Ising model on the centred rectangular lattice, with J₁, J₂, J₄, J₅ and h

The infinite centred rectangular lattice consists of the integer points (x, y) with x + y even, with metric R² = x² + 2y². Each site has a spin σ = ±1, and H = Σ J σᵢσⱼ − Σ h σᵢ, counting each pair once, with couplings labelled by symmetry class.

class | R² | example | pairs per site
1 | 3 | (0,0) to (1,1) | 2
2 | 4 | (0,0) to (2,0) | 1
4 | 11 | (0,0) to (3,1) | 2
5 | 12 | (0,0) to (2,2) | 2

Bound the ground-state energy per site, E₀, for (J₁, J₂, J₄, J₅, h) = (−3, 2, 1, 1, 1), (3, 1, −1, 1, 3), (3, −2, 1, 1, 14), (4, 3, 2, −1, 19), (4, 2, 1, 1, 20), (3, 1, 3, 3, 6), (6, 3, 1, 4, 3), (4, −1, 3, 4, 1) and (12, 7, −6, −7, 1).

With spatial averages M = ⟨σ⟩ and C = ⟨σᵢσⱼ⟩, the energy per site is E = 2J₁C₁ + J₂C₂ + 2J₄C₄ + 2J₅C₅ − hM. An inequality that holds in every state of a small cluster can be averaged over all the cluster's symmetry images. That makes it a linear constraint on these moments in any configuration, periodic or not. Below, a, b, c, … are the values on a cluster's sites, in order, and brackets give the classes of their pairs. Each step adds a constraint that the last optimum violates, and minimizes E again. The steps were picked from a wider search, with the final certificate known.

For (−3, 2, 1, 1, 1), E = −M − 6C₁ + 2C₂ + 2C₄ + 2C₅. Term by term, E ≥ −13 at the moments (M, C₁, C₂, C₄, C₅) = (1, 1, −1, −1, −1).
On the pair a (0,0), b (3,1) [in class 4], L₁ = ⟨(1−a)(1−b)⟩ = 1 − 2M + C₄ ≥ 0. It was −2 at the last optimum; now linear programming gives E ≥ −12 at (0, 1, −1, −1, −1).
On the straight row a (0,0), b (1,1), c (2,2) [ab, bc in class 1; ac in 5], ⟨(a−b+c)²⟩ = 3 − 4C₁ + 2C₅ ≥ 1, as the sum is odd, so L₂ = 1 − 2C₁ + C₅ ≥ 0. It was −2; now E ≥ −8 at (0, 1, −1, −1, 1).
On (0,0), (2,0), (1,1) [ac, bc in 1; ab in 2], (a+b−c)² ≥ 1 gives L₃ = 1 − 2C₁ + C₂ ≥ 0. It was −2; now E ≥ −6 at (0, 0, −1, −1, −1).
On (−2,0), (0,0), (1,1) [bc in 1; ab in 2; ac in 4], (a+b+c)² ≥ 1 gives L₄ = 1 + C₁ + C₂ + C₄ ≥ 0. It was −1; now E ≥ −16/3 at (0, 1/3, −1/3, −1, −1/3).
The certificate is E + 16/3 = (1/2)L₁ + 2L₂ + (4/3)L₃ + (2/3)L₄ + (5/6)(1 + C₄), in which no term is negative. From above, a search of periodic cells suggests σ = −1 only where x ≡ 0, 1, 2 mod 6 (6-site cell). Per cell 4 of 12, 4 of 6, 12 of 12 and 8 of 12 pairs are antiparallel, which matches the optimum, so E₀ = −16/3.
Relative to the ordering energy (a uniformly random configuration’s energy minus this one’s), 16/3, the gap went 144%, 125%, 50%, 13%, 0, and dropping one constraint reopens it to 19% (L₁), 50% (L₂), 50% (L₃) or 13% (L₄). For general couplings the multipliers are h/2 on L₁, 2J₅ on L₂, (J₂ − 2J₁ − 4J₅)/3 on L₃, (2J₁ + 2J₂ + 4J₅)/3 on L₄ and (12J₄ − 4J₁ − 4J₂ − 8J₅ − 3h)/6 on (1 + C₄). Varying J₅ alone, the proof holds for 1/2 ≤ J₅ ≤ 13/8. Above 13/8 the structure is beaten by σ = −1 only where x ≡ 0, 1 mod 5 (5-site cell), with moments (1/5, 1/5, −3/5, −3/5, −3/5).

For (3, 1, −1, 1, 3), E = −3M + 6C₁ + C₂ − 2C₄ + 2C₅. With L₁ to L₄, E ≥ −14 at (1, −1, −1, 1, −1).
On (0,0), (2,2) [in class 5], L₅ = ⟨(1−a)(1−b)⟩ = 1 − 2M + C₅ ≥ 0. It was −2; now E ≥ −11 at (0, −1, −1, 1, −1).
On the sites of L₂, (a+b+c)² ≥ 1 gives L₆ = 1 + 2C₁ + C₅ ≥ 0. It was −2; now E ≥ −10 at (1, −1, −1, 1, 1).
On (0,0), (2,0) [in class 2], L₇ = ⟨(1−a)(1−b)⟩ = 1 − 2M + C₂ ≥ 0. It was −2; now E ≥ −8 at (1, −1, 1, 1, 1).
On (1,−1), (0,0), (3,1) [ab in 1; bc in 4; ac in 5], (a+b−c)² ≥ 1 gives L₈ = 1 + C₁ − C₄ − C₅ ≥ 0. It was −2; now E ≥ −6 at (1/3, −1/3, −1/3, 1, −1/3).
The certificate is E + 6 = (1/2)L₅ + (5/2)L₆ + L₇ + L₈ + (1 − C₄). Take σ = −1 only where x ≡ 0 mod 3 (3-site cell). Per cell 4 of 6, 2 of 3, 0 of 6 and 4 of 6 pairs are antiparallel, which matches the optimum, so E₀ = −6.
Relative to the ordering energy, 6, the gap went 133%, 83%, 67%, 33%, 0, and dropping one constraint reopens it to 11% (L₅), 83% (L₆), 11% (L₇) or 33% (L₈). As C₅ = −1/3 + (1/3)L₆ − (2/3)L₈ + (2/3)(1 − C₄), any configuration within ε of E₀ has −1/3 − (2/3)ε ≤ C₅ ≤ −1/3 + (2/3)ε.

For (3, −2, 1, 1, 14), E = −14M + 6C₁ − 2C₂ + 2C₄ + 2C₅. With L₁ to L₈, E ≥ −66/5 at (3/5, −3/5, 1, 1/5, 1/5).
On (0,0), (1,1) [in class 1], L₉ = ⟨(1−a)(1−b)⟩ = 1 − 2M + C₁ ≥ 0. It was −4/5; now E ≥ −10 at (1/3, −1/3, 1, −1/3, −1/3).
The certificate is E + 10 = 2L₁ + L₅ + L₆ + 4L₉ + 2(1 − C₂). Take σ = −1 only where y ≡ 0 mod 3 (3-site cell). Per cell 4 of 6, 0 of 3, 4 of 6 and 4 of 6 pairs are antiparallel, which matches the optimum, so E₀ = −10.
Relative to the ordering energy, 10, the gap went 32%, 0, and dropping one constraint reopens it to 13% (L₁), 10% (L₅), 20% (L₆) or 32% (L₉). The simpler choice of σ = −1 only where x ≡ 0 mod 2 (2-site cell) has moments (0, −1, 1, −1, 1), so the certificate's nonzero term is L₅ = 2, and it lies 2 above the lower bound.

For (4, 3, 2, −1, 19), E = −19M + 8C₁ + 3C₂ + 4C₄ − 2C₅. With L₁ to L₉, E ≥ −40/3 at (1/3, −1/3, −1/3, −1/3, 1).
On the parallelogram a (0,0), b (2,0), c (−1,1), d (1,1) [ac, ad, bd in 1; ab, cd in 2; bc in 4], ⟨(a+b+c+d−1)²⟩ = 5 − 8M + 6C₁ + 4C₂ + 2C₄ ≥ 1, so L₁₀ = 2 − 4M + 3C₁ + 2C₂ + C₄ ≥ 0. It was −4/3; now E ≥ −23/2 at (1/2, 0, 0, 0, 1).
The certificate is E + 23/2 = (37/8)L₁ + (1/4)L₇ + 2L₈ + (15/8)L₉ + (11/8)L₁₀. Take σ = −1 only at (0,0), with periods (2,2), (2,−2) (4-site cell). Per cell 4 of 8, 2 of 4, 4 of 8 and 0 of 8 pairs are antiparallel, which matches the optimum, so E₀ = −23/2.
Relative to the ordering energy, 23/2, the gap went 16%, 0, and dropping one constraint reopens it to 30% (L₁), 1.4% (L₇), 11% (L₉) or 16% (L₁₀). Dropping just L₈ costs nothing. For general couplings the multipliers are (12J₄ + h − 4J₁ − 2J₂ − 16J₅)/8 on L₁, (2J₂ + h − 4J₁ − 4J₄)/4 on L₇, −2J₅ on L₈, (4J₁ − 6J₂ − 12J₄ + 16J₅ + 3h)/8 on L₉ and (4J₁ + 2J₂ + 4J₄ − h)/8 on L₁₀. Varying J₄ alone, the proof holds for −3/4 ≤ J₄ ≤ 9/4. Below −3/4 the structure is beaten by σ = +1 everywhere, with moments (1, 1, 1, 1, 1). Above 9/4 it is beaten by σ = −1 only where x ≡ 0 mod 2 (2-site cell), with moments (0, −1, 1, −1, 1).

For (4, 2, 1, 1, 20), E = −20M + 8C₁ + 2C₂ + 2C₄ + 2C₅. With L₁ to L₁₀, E ≥ −10 at (1/2, 0, 0, 0, 0).
The certificate is E + 10 = L₁ + 2L₅ + 5L₉ + L₁₀. Take σ = −1 only where x ≡ 0 mod 4 (4-site cell). Per cell 4 of 8, 2 of 4, 4 of 8 and 4 of 8 pairs are antiparallel, which matches the optimum, so E₀ = −10.
Relative to the ordering energy, 10, dropping one constraint reopens the gap to 13% (L₁), 20% (L₅), 40% (L₉) or 13% (L₁₀). The simpler choice of σ = −1 only where y ≡ 0 mod 3 (3-site cell) has moments (1/3, −1/3, 1, −1/3, −1/3), so the certificate's nonzero term is L₁₀ = 4/3, and it lies 4/3 above the lower bound.

For (3, 1, 3, 3, 6), E = −6M + 6C₁ + C₂ + 6C₄ + 6C₅. With L₁ to L₁₀, E ≥ −12 at (0, 0, 0, −1, −1).
On the sites of L₈, (a+b+c)² ≥ 1 gives L₁₁ = 1 + C₁ + C₄ + C₅ ≥ 0. It was −1; now E ≥ −39/5 at (1/5, 1/5, −3/5, −3/5, −3/5).
The certificate is E + 39/5 = (4/5)L₁ + (1/15)L₃ + (19/15)L₅ + (7/15)L₁₀ + (71/15)L₁₁. Take σ = −1 only where x ≡ 0, 1 mod 5 (5-site cell). Per cell 4 of 10, 4 of 5, 8 of 10 and 8 of 10 pairs are antiparallel, which matches the optimum, so E₀ = −39/5.
Relative to the ordering energy, 39/5, the gap went 54%, 0, and dropping one constraint reopens it to 9.0% (L₁), 15% (L₅), 6.8% (L₁₀) or 54% (L₁₁). Dropping just L₃ costs nothing. For general couplings the multipliers are (6J₄ + h − 2J₁ − 2J₂ − 4J₅)/5 on L₁, (7J₂ + 4J₄ + 4J₅ − 8J₁ − h)/15 on L₃, (32J₅ + 7h − 4J₁ − 4J₂ − 28J₄)/30 on L₅, (8J₁ + 8J₂ − 4J₄ − 4J₅ + h)/30 on L₁₀ and (4J₁ + 4J₂ + 28J₄ + 28J₅ − 7h)/30 on L₁₁. Varying h alone, the proof holds for 2 ≤ h ≤ 7. Below 2 the structure is beaten by σ = −1 only where x ≡ 0, 1 mod 4 (4-site cell), with moments (0, 0, −1, 0, −1).

For (6, 3, 1, 4, 3), E = −3M + 12C₁ + 3C₂ + 2C₄ + 8C₅. With L₁ to L₁₁, E ≥ −11 at (0, 0, −1, 0, −1).
The certificate is E + 11 = (5/4)L₄ + (17/4)L₆ + (3/4)L₁₀ + (1/4)(1 + C₂) + (15/4)(1 + C₅). Take σ = −1 only where x ≡ 0, 1 mod 4 (4-site cell). Per cell 4 of 8, 4 of 4, 4 of 8 and 8 of 8 pairs are antiparallel, which matches the optimum, so E₀ = −11.
Relative to the ordering energy, 11, dropping one constraint reopens the gap to 77% (L₆). Dropping just L₄ or L₁₀ costs nothing. As C₁ = (1/2)L₆ − (1/2)(1 + C₅), any configuration within ε of E₀ has −(2/15)ε ≤ C₁ ≤ (2/17)ε.

For (4, −1, 3, 4, 1), E = −M + 8C₁ − C₂ + 6C₄ + 8C₅. With L₁ to L₁₁, E ≥ −9 at (0, 0, 1, 0, −1).
The certificate is E + 9 = (1/2)L₅ + L₆ + 6L₁₁ + (1 − C₂) + (1/2)(1 + C₅). Take σ = −1 only where y ≡ 0, 1 mod 4 (4-site cell). Per cell 4 of 8, 0 of 4, 4 of 8 and 8 of 8 pairs are antiparallel, which matches the optimum, so E₀ = −9.
Relative to the ordering energy, 9, dropping one constraint reopens the gap to 5.6% (L₅), 22% (L₆) or 67% (L₁₁). For general couplings the multipliers are h/2 on L₅, J₁ − J₄ on L₆, 2J₄ on L₁₁, −J₂ on (1 − C₂) and (4J₅ − 2J₁ − 2J₄ − h)/2 on (1 + C₅). Varying h alone, the proof holds for 0 ≤ h ≤ 2. Above 2 the structure is beaten by σ = −1 only where y ≡ 0 mod 3 (3-site cell), with moments (1/3, −1/3, 1, −1/3, −1/3).

For (12, 7, −6, −7, 1), E = −M + 24C₁ + 7C₂ − 12C₄ − 14C₅. With L₁ to L₁₁, E ≥ −99/4 at (−1/4, −1/2, −1, 1/2, 0).
On the sites of L₃, (a+b+c)² ≥ 1 gives L₁₂ = 1 + 2C₁ + C₂ ≥ 0. It was −1; now E ≥ −21 at (0, 0, −1, 0, 1).
The certificate is E + 21 = 2L₄ + (1/2)L₇ + 14L₈ + 4L₁₂ + (1/2)(1 + C₂). Take σ = −1 only where x − y ≡ 0 mod 4 (2-site cell). Per cell 2 of 4, 2 of 2, 2 of 4 and 0 of 4 pairs are antiparallel, which matches the optimum, so E₀ = −21.
Relative to the ordering energy, 21, the gap went 18%, 0, and dropping one constraint reopens it to 105% (L₈) or 18% (L₁₂). Dropping just L₄ or L₇ costs nothing. The simpler choice of σ = +1 everywhere has moments (1, 1, 1, 1, 1), so the certificate's nonzero terms are L₄ = 4, L₁₂ = 4 and 1 + C₂ = 2, and it lies 2·4 + 4·4 + (1/2)·2 = 25 above the lower bound.

The searches whose results were kept took 0.5 s.